The second gap of the optical superlattice −4 cos 4x − 2.5 cos 8x + 4 cos 10x

An atom on the infinite line has H = −d²/dx² + V with V = −4 cos 4x − 2.5 cos 8x + 4 cos 10x, of period π, in recoil units. Bound the gap between bands 2 and 3.

Bounds are rounded outwards (lower ones down, upper ones up). Percentages, and bounds on the gap for this V, come from the printed numbers.

V is even, so by Floquet theory gap n lies between the levels aₙ and bₙ that grow out of cos nx and sin nx. Here they are a₂ and b₂, of period π. Adding the amplitudes gives V ≥ v = −10.5.

a₂ is the second level among 1, cos 2x, cos 4x, …, where
V × 1 = −4 cos 4x − 2.5 cos 8x + 4 cos 10x
V cos 2x = −2 cos 2x − 3.25 cos 6x + 2 cos 8x − 1.25 cos 10x + 2 cos 12x
V cos 4x = −2 − 1.25 cos 4x + 2 cos 6x − 2 cos 8x − 1.25 cos 12x + 2 cos 14x
V cos 6x = −3.25 cos 2x + 2 cos 4x − 2 cos 10x − 1.25 cos 14x + 2 cos 16x
Twice the mean of f(H − E)g, for f and g up to cos 6x, is the matrix

  [−2E, 0, −4, 0]
  [0, 2 − E, 0, −3.25]
  [−4, 0, 14.75 − E, 2]
  [0, −3.25, 2, 36 − E]

At E = 1.7 its pivots in Gaussian elimination (exact in sign) are −3.40, 0.300, 17.8 and −1.13. As two are negative, min–max gives a₂ < 1.7. On the omitted waves H − E ≥ q² + v − E, where q ≥ 8 is the wave number. So the Schur complement is at least the matrix minus Σ uuᵀ/(q² + v − E), with u each wave's column of couplings. For the lower bound take E = 1.56:

omitted | u | denominator
cos 8x | (−2.5, 2, −2, 0) | 64 − 10.5 − 1.56 = 51.94
cos 10x | (4, −1.25, 0, −2) | 100 − 10.5 − 1.56 = 87.94
cos 12x | (0, 2, −1.25, 0) | 144 − 10.5 − 1.56 = 131.94
cos 14x | (0, 0, 2, −1.25) | 196 − 10.5 − 1.56 = 183.94
cos 16x | (0, 0, 0, 2) | 256 − 10.5 − 1.56 = 243.94

The entries that change are
(1, 1): −3.12 − 6.25/51.94 − 16/87.94 ≈ −3.4223
(1, 2): 0 + 5/51.94 + 5/87.94 ≈ 0.1531
(1, 3): −4 − 5/51.94 ≈ −4.0963
(1, 4): 0 + 8/87.94 ≈ 0.0910
(2, 2): 0.44 − 4/51.94 − 1.5625/87.94 − 4/131.94 ≈ 0.3149
(2, 3): 0 + 4/51.94 + 2.5/131.94 ≈ 0.0960
(2, 4): −3.25 − 2.5/87.94 ≈ −3.2784
(3, 3): 13.19 − 4/51.94 − 1.5625/131.94 − 4/183.94 ≈ 13.0794
(3, 4): 2 + 2.5/183.94 ≈ 2.0136
(4, 4): 34.44 − 4/87.94 − 1.5625/183.94 − 4/243.94 ≈ 34.3696

The pivots become −3.42, 0.322, 18.0 and 0.993. As only one is negative, a₂ ≥ 1.56.

b₂ is the lowest level among sin 2x, sin 4x, sin 6x, …, where
V sin 2x = 2 sin 2x − 0.75 sin 6x − 2 sin 8x − 1.25 sin 10x + 2 sin 12x
V sin 4x = 1.25 sin 4x − 2 sin 6x − 2 sin 8x − 1.25 sin 12x + 2 sin 14x
V sin 6x = −0.75 sin 2x − 2 sin 4x − 2 sin 10x − 1.25 sin 14x + 2 sin 16x
V sin 8x = −2 sin 2x − 2 sin 4x − 2 sin 12x − 1.25 sin 16x + 2 sin 18x
Up to sin 8x the matrix is

  [6 − E, 0, −0.75, −2]
  [0, 17.25 − E, −2, −2]
  [−0.75, −2, 36 − E, 0]
  [−2, −2, 0, 64 − E]

At E = 5.92 its pivots are 0.0800, 11.3, 22.7 and −8.35. As one is negative, b₂ < 5.92. For the lower bound take E = 5.86:

omitted | u | denominator
sin 10x | (−1.25, 0, −2, 0) | 100 − 10.5 − 5.86 = 83.64
sin 12x | (2, −1.25, 0, −2) | 144 − 10.5 − 5.86 = 127.64
sin 14x | (0, 2, −1.25, 0) | 196 − 10.5 − 5.86 = 179.64
sin 16x | (0, 0, 2, −1.25) | 256 − 10.5 − 5.86 = 239.64
sin 18x | (0, 0, 0, 2) | 324 − 10.5 − 5.86 = 307.64

The entries that change are
(1, 1): 0.14 − 1.5625/83.64 − 4/127.64 ≈ 0.090
(1, 2): 0 + 2.5/127.64 ≈ 0.020
(1, 3): −0.75 − 2.5/83.64 ≈ −0.780
(1, 4): −2 + 4/127.64 ≈ −1.969
(2, 2): 11.39 − 1.5625/127.64 − 4/179.64 ≈ 11.355
(2, 3): −2 + 2.5/179.64 ≈ −1.986
(2, 4): −2 − 2.5/127.64 ≈ −2.020
(3, 3): 30.14 − 4/83.64 − 1.5625/179.64 − 4/239.64 ≈ 30.067
(3, 4): 0 + 2.5/239.64 ≈ 0.010
(4, 4): 58.14 − 4/127.64 − 1.5625/239.64 − 4/307.64 ≈ 58.089

The pivots become 0.0900, 11.4, 23.0 and 1.78. As none is negative, b₂ ≥ 5.86.

So 4.16 ≤ b₂ − a₂ ≤ 4.36. With other numbers of waves in each sector:

waves | a₂ | b₂ | uncertainty/gap | time
2 | [1.43, 2.01] | [5.83, 6.01] | 18% | 3 ms
3 | [1.44, 2.01] | [5.84, 5.99] | 17% | 2 ms
4 | [1.56, 1.70] | [5.862, 5.912] | 4.4% | 2 ms
5 | [1.578, 1.630] | [5.864, 5.894] | 1.9% | 14 ms
6 | [1.580, 1.613] | [5.866578, 5.866610] | 0.77% | 2 ms
7 | [1.58265, 1.58309] | [5.866578, 5.866600] | 0.011% | 3 ms
8 | [1.58266, 1.58296] | [5.866578, 5.866595] | 0.0074% | 3 ms
9 | [1.582673, 1.582701] | [5.8665791, 5.8665862] | 0.00082% | 2 ms

The gap therefore lies in [4.2838781, 4.2839132].

Perturbatively, a₂ − b₂ is about twice the amplitude for scattering from wave number −2 to 2. Keeping only forward steps:
−2 → 2: −2
Twice that is about −4.00, which is 0.934 times the true value.

Changing one amplitude:

amplitude of cos 10x | a₂ − b₂
−4 | [−4.29, −4.28]
0 | [−4.30, −4.29]
2 | [−4.30, −4.29]
4 | [−4.29, −4.28]
8 | [−4.26, −4.25]
12 | [−4.22, −4.21]